Masses 1, 2 and 10 with charges 1, 2 and 2 in a 2D trap, at coupling 0.2

In the 2D continuum (ħ = 1), with no exchange symmetry imposed,
H = p₁²/2 + p₂²/4 + p₃²/20 + r₁²/2 + r₂² + r₃² + 0.4/r₁₂ + 0.4/r₁₃ + 0.8/r₂₃.
Bound the lowest energy E.

Final and intermediate bounds are rounded outwards (lower ones down, upper ones up), with their coefficients rounded in the safe direction. Gaps come from the printed bounds.

1. No repulsion. Dropping the positive repulsion leaves independent oscillators, so E ≥ (1 + 1 + √5/5) ≥ 2.447.

2. Tangents. By convexity in r², g/r ≥ 3g/(2d) − gr²/(2d³):
d = 1.4: 0.4/r₁₂ ≥ 0.4285 − 0.146r₁₂²/2
d = 1.3: 0.4/r₁₃ ≥ 0.4615 − 0.183r₁₃²/2
d = 1.1: 0.8/r₂₃ ≥ 1.0909 − 0.602r₂₃²/2
The potential is then at least 1.9809 + Σ Kᵢⱼrᵢ·rⱼ/2, with K = [0.671, 0.146, 0.183; 0.146, 1.252, 0.602; 0.183, 0.602, 1.215].

3. A sum of squares. For symmetric B and the mass matrix M, Σ ‖(∇ⱼ + (Br)ⱼ)ψ‖²/(2mⱼ) ≥ 0 says that the kinetic energy plus r·BM⁻¹Br/2 is at least Σ Bᵢᵢ/mᵢ. B = [0.81, 0.09, 0.14; 0.09, 1.55, 0.54; 0.14, 0.54, 3.23] leaves
K − BM⁻¹B = [0.00889, −0.00421, 0.00008; −0.00421, 0.01349, −0.00352; 0.00008, −0.00352, 0.00631],
which is diagonally dominant, hence nonnegative. Dropping it, E ≥ 1.9809 + (0.81 + 1.55/2 + 3.23/10) ≥ 3.888.

4. A Gaussian trial state. In exp(−r·Cr/20), ⟨pᵢ²⟩ = Cᵢᵢ/10, and each Cartesian component has the covariance 5C⁻¹. A component of rᵢⱼ has the variance σ² = 5(C⁻¹ᵢᵢ + C⁻¹ⱼⱼ − 2C⁻¹ᵢⱼ), and ⟨1/rᵢⱼ⟩ = √(π/2)/σ. Take C = [7, 1, 2; 1, 14, 7; 2, 7, 28], whose leading minors are 7, 97, 2345, with C⁻¹ = [343, −14, −21; −14, 192, −47; −21, −47, 97]/2345.
Kinetic energy: 0.05(7 + 14/2 + 28/10) = 0.84
Trap: 5(343 + 2·192 + 2·97)/2345 ≤ 1.9638
Repulsion: √(234.5π)·(0.4/√563 + 0.4/√482 + 0.8/√383) ≤ 2.0617
So E ≤ 0.84 + 1.9638 + 2.0617 ≤ 4.866.

Result: 3.888 ≤ E ≤ 4.866. The gap is 40.4% of the trial energy's rise above step 1, 2.419.

Second case. With no exchange symmetry imposed,
H = p₁²/2 + p₂²/4 + p₃²/20 + r₁²/2 + r₂² + r₃² + 1/r₁₂ + 1/r₁₃ + 2/r₂₃.

1. No repulsion. As in the last case.

2. Tangents. By convexity in r², g/r ≥ 3g/(2d) − gr²/(2d³):
d = 1.6: 1/r₁₂ ≥ 0.9375 − 0.245r₁₂²/2
d = 1.5: 1/r₁₃ ≥ 1 − 0.297r₁₃²/2
d = 1.4: 2/r₂₃ ≥ 2.1428 − 0.729r₂₃²/2
The potential is then at least 4.0803 + Σ Kᵢⱼrᵢ·rⱼ/2, with K = [0.458, 0.245, 0.297; 0.245, 1.026, 0.729; 0.297, 0.729, 0.974].

3. A sum of squares. B = [0.65, 0.17, 0.26; 0.17, 1.37, 0.73; 0.26, 0.73, 2.51] leaves
K − BM⁻¹B = [0.01429, −0.00093, 0.00069; −0.00093, 0.00536, 0.00152; 0.00069, 0.00152, 0.00994],
which is diagonally dominant, hence nonnegative. Dropping it, E ≥ 4.0803 + (0.65 + 1.37/2 + 2.51/10) ≥ 5.666.

4. A Gaussian trial state. Take C = [6, 2, 3; 2, 13, 9; 3, 9, 20], whose leading minors are 6, 74, 985, with C⁻¹ = [179, −13, −21; −13, 111, −48; −21, −48, 74]/985.
Kinetic energy: 0.05(6 + 13/2 + 20/10) = 0.725
Trap: 5(179 + 2·111 + 2·74)/985 ≤ 2.7869
Repulsion: √(98.5π)·(1/√316 + 1/√295 + 2/√281) ≤ 4.1126
So E ≤ 0.725 + 2.7869 + 4.1126 ≤ 7.625.

Result: 5.666 ≤ E ≤ 7.625. The gap is 37.8% of the trial energy's rise above step 1, 5.178.

Third case. With no exchange symmetry imposed,
H = p₁²/2 + p₂²/4 + p₃²/20 + r₁²/2 + r₂² + r₃² + 2/r₁₂ + 2/r₁₃ + 4/r₂₃.

1. No repulsion. As in the last case.

2. Tangents. By convexity in r², g/r ≥ 3g/(2d) − gr²/(2d³):
d = 1.9: 2/r₁₂ ≥ 1.5789 − 0.292r₁₂²/2
d = 1.8: 2/r₁₃ ≥ 1.6666 − 0.343r₁₃²/2
d = 1.72: 4/r₂₃ ≥ 3.4883 − 0.787r₂₃²/2
The potential is then at least 6.7338 + Σ Kᵢⱼrᵢ·rⱼ/2, with K = [0.365, 0.292, 0.343; 0.292, 0.921, 0.787; 0.343, 0.787, 0.87].

3. A sum of squares. B = [0.57, 0.22, 0.32; 0.22, 1.26, 0.87; 0.32, 0.87, 1.96] leaves
K − BM⁻¹B = [0.00566, 0.00016, 0.00218; 0.00016, 0.00311, −0.00202; 0.00218, −0.00202, 0.00499],
which is diagonally dominant, hence nonnegative. Dropping it, E ≥ 6.7338 + (0.57 + 1.26/2 + 1.96/10) ≥ 8.129.

4. A Gaussian trial state. Take C = [6, 2, 3; 2, 12, 9; 3, 9, 19], whose leading minors are 6, 68, 806, with C⁻¹ = [147, −11, −18; −11, 105, −48; −18, −48, 68]/806.
Kinetic energy: 0.05(6 + 12/2 + 19/10) = 0.695
Trap: 5(147 + 2·105 + 2·68)/806 ≤ 3.0584
Repulsion: √(80.6π)·(2/√274 + 2/√251 + 4/√269) ≤ 7.8123
So E ≤ 0.695 + 3.0584 + 7.8123 ≤ 11.566.

Result: 8.129 ≤ E ≤ 11.566. The gap is 37.7% of the trial energy's rise above step 1, 9.119.